The one-dimensional soft-Coulomb model of [H–He–H–H–H]²⁺

Four electrons on a continuous line repel by w(r) = 1/√(r² + 1), in atomic units. Fixed nuclei of charges 1, 2, 1, 1 and 1 at x = −4.5, −2.5, −0.5, 1.5 and 4.5 attract each with v(x) = −1/√((x + 4.5)² + 1) − 2/√((x + 2.5)² + 1) − 1/√((x + 0.5)² + 1) − 1/√((x − 1.5)² + 1) − 1/√((x − 4.5)² + 1). E is the lowest triplet, and E′ the second triplet. Nuclear repulsion is not included.

Bounds, including those on v and orbital energies, are rounded outwards (lower ones down, upper ones up). Gaps come from the printed numbers.

Cutting the line at ±13 with Neumann conditions can only lower E, and v ≥ −0.513 outside. With one, two, three or four electrons out there, their repulsion dropped and the rest bounded as below, the energy is at least −6.693 − 0.513 = −7.206, −5.087 − 2 × 0.513 = −6.113, −2.871 − 3 × 0.513 = −4.410 or −4 × 0.513 = −2.052. So a lower bound for |x| < 13 holds on the whole line, up to −7.206.

At the nuclei, v(−4.5) = −1 − 2/√5 − 1/√17 − 1/√37 − 1/√82 = −2.412, v(−2.5) = −1/√5 − 2 − 1/√5 − 1/√17 − 1/√50 = −3.278, v(−0.5) = −1/√17 − 2/√5 − 1 − 1/√5 − 1/√26 = −2.780, v(1.5) = −1/√37 − 2/√17 − 1/√5 − 1 − 1/√10 = −2.413 and v(4.5) = −1/√82 − 2/√50 − 1/√26 − 1/√10 − 1 = −1.906. Inside the cuts, orbitals 1 to 5 have energies of at least −2.871, −2.398, −2.063, −1.779, −1.548. Dropping w gives E ≥ −2 × 2.871 − 2.398 − 2.063 = −10.203.

A preliminary trial state gives E ≤ −7.76. Bazley's inequality w ≥ P[P(w + c)⁻¹P]⁻¹P − c holds for any projection P and shift c > 0. If P keeps the orbital products with energy under the cutoff −7.76 + 6c, all others stay at or above −7.76, and a finite matrix gives the bound. Projected singly, the pairs in the orbitals (1,1,2,3), even or odd under exchange, would trade means for harmonic means:
pair | number | ⟨w⟩ | 1/⟨1/(w + 0.02)⟩ − 0.02
(1,1) even | 1 | 0.712 | 0.630
(1,2) odd | 1.5 | 0.512 − 0.100 ≈ 0.412 | 0.362
(1,2) even | 0.5 | 0.512 + 0.100 ≈ 0.612 | 0.501
(1,3) odd | 1.5 | 0.429 − 0.049 ≈ 0.380 | 0.322
(1,3) even | 0.5 | 0.429 + 0.049 ≈ 0.478 | 0.345
(2,3) odd | 1 | 0.452 − 0.121 ≈ 0.331 | 0.262
First order is about −10.203 + 0.712 + 1.5 × 0.412 + 0.5 × 0.612 + 1.5 × 0.380 + 0.5 × 0.478 + 0.331 ≈ −7.427. The cutoff −7.64 keeps 147 triplets and gives −7.784. The best trial state's main configurations in the first eight orbitals have these uncertified weights.
orbitals | energy | in that matrix's lowest state | in the best trial state
(1,1,2,3) | −2 × 2.871 − 2.398 − 2.063 = −10.203 | 0.3468 | 0.3424
(1,1,2,4) | −2 × 2.871 − 2.398 − 1.779 = −9.919 | 0.2667 | 0.2634
(1,1,2,5) | −2 × 2.871 − 2.398 − 1.548 = −9.688 | 0.2519 | 0.2507
(1,2,3,4) | −2.871 − 2.398 − 2.063 − 1.779 = −9.111 | 0.0420 | 0.0451
(1,1,4,5) | −2 × 2.871 − 1.779 − 1.548 = −9.069 | 0.0176 | 0.0186
(1,1,3,5) | −2 × 2.871 − 2.063 − 1.548 = −9.353 | 0.0175 | 0.0183
(1,2,3,5) | −2.871 − 2.398 − 2.063 − 1.548 = −8.880 | 0.0116 | 0.0124
all others | – | 0.0459 | 0.0491

Rayleigh–Ritz with walls at ±13 gives upper bounds, and gaps are relative to w's effect, 2.43.
c | cutoff | Neumann states | lower | upper | gap | time
0.02 | −7.64 | 147 | −7.784 | −7.766 | 0.74% | 0.23 s
0.15 | −6.86 | 397 | −7.7756 | −7.7689 | 0.28% | 0.46 s
0.3 | −5.96 | 1017 | −7.7726 | −7.7697 | 0.12% | 1.7 s
So −7.7726 ≤ E ≤ −7.7697. The trial state has ⟨Σw⟩ ≈ 2.07 and largest natural occupations 1.968, 0.998, 0.993, 0.030, with 0.619, 1.326, 0.817, 0.599 and 0.639 electrons nearest to x = −4.5, −2.5, −0.5, 1.5 and 4.5.

The same method encloses the other state.
state | bound without w (inside the cuts) | main orbitals and weight | lower | upper | minus E
second triplet | −9.919 | (1,1,2,3), 29% | −7.5901 | −7.5870 | [0.1796, 0.1856]

Moving the five nuclei gives:
spacings | nuclear repulsion | that plus E | E′ − E
1, 1, 1, 2 | 6.6380 | [−3.0305, −3.0255] | [0.3655, 0.3758]
1.5, 1.5, 1.5, 2.5 | 5.0522 | [−3.5656, −3.5619] | [0.2638, 0.2741]
2, 2, 2, 3 | 4.03369 | [−3.7390, −3.7360] | [0.1796, 0.1856]
2.5, 2.5, 2.5, 3.5 | 3.3408 | [−3.7665, −3.7609] | [0.1178, 0.1319]
3.5, 3.5, 3.5, 4.5 | 2.4734 | [−3.6953, −3.6874] | [0.0558, 0.0767]
So along this path the total has a local minimum between (2, 2, 2, 3) and (3.5, 3.5, 3.5, 4.5).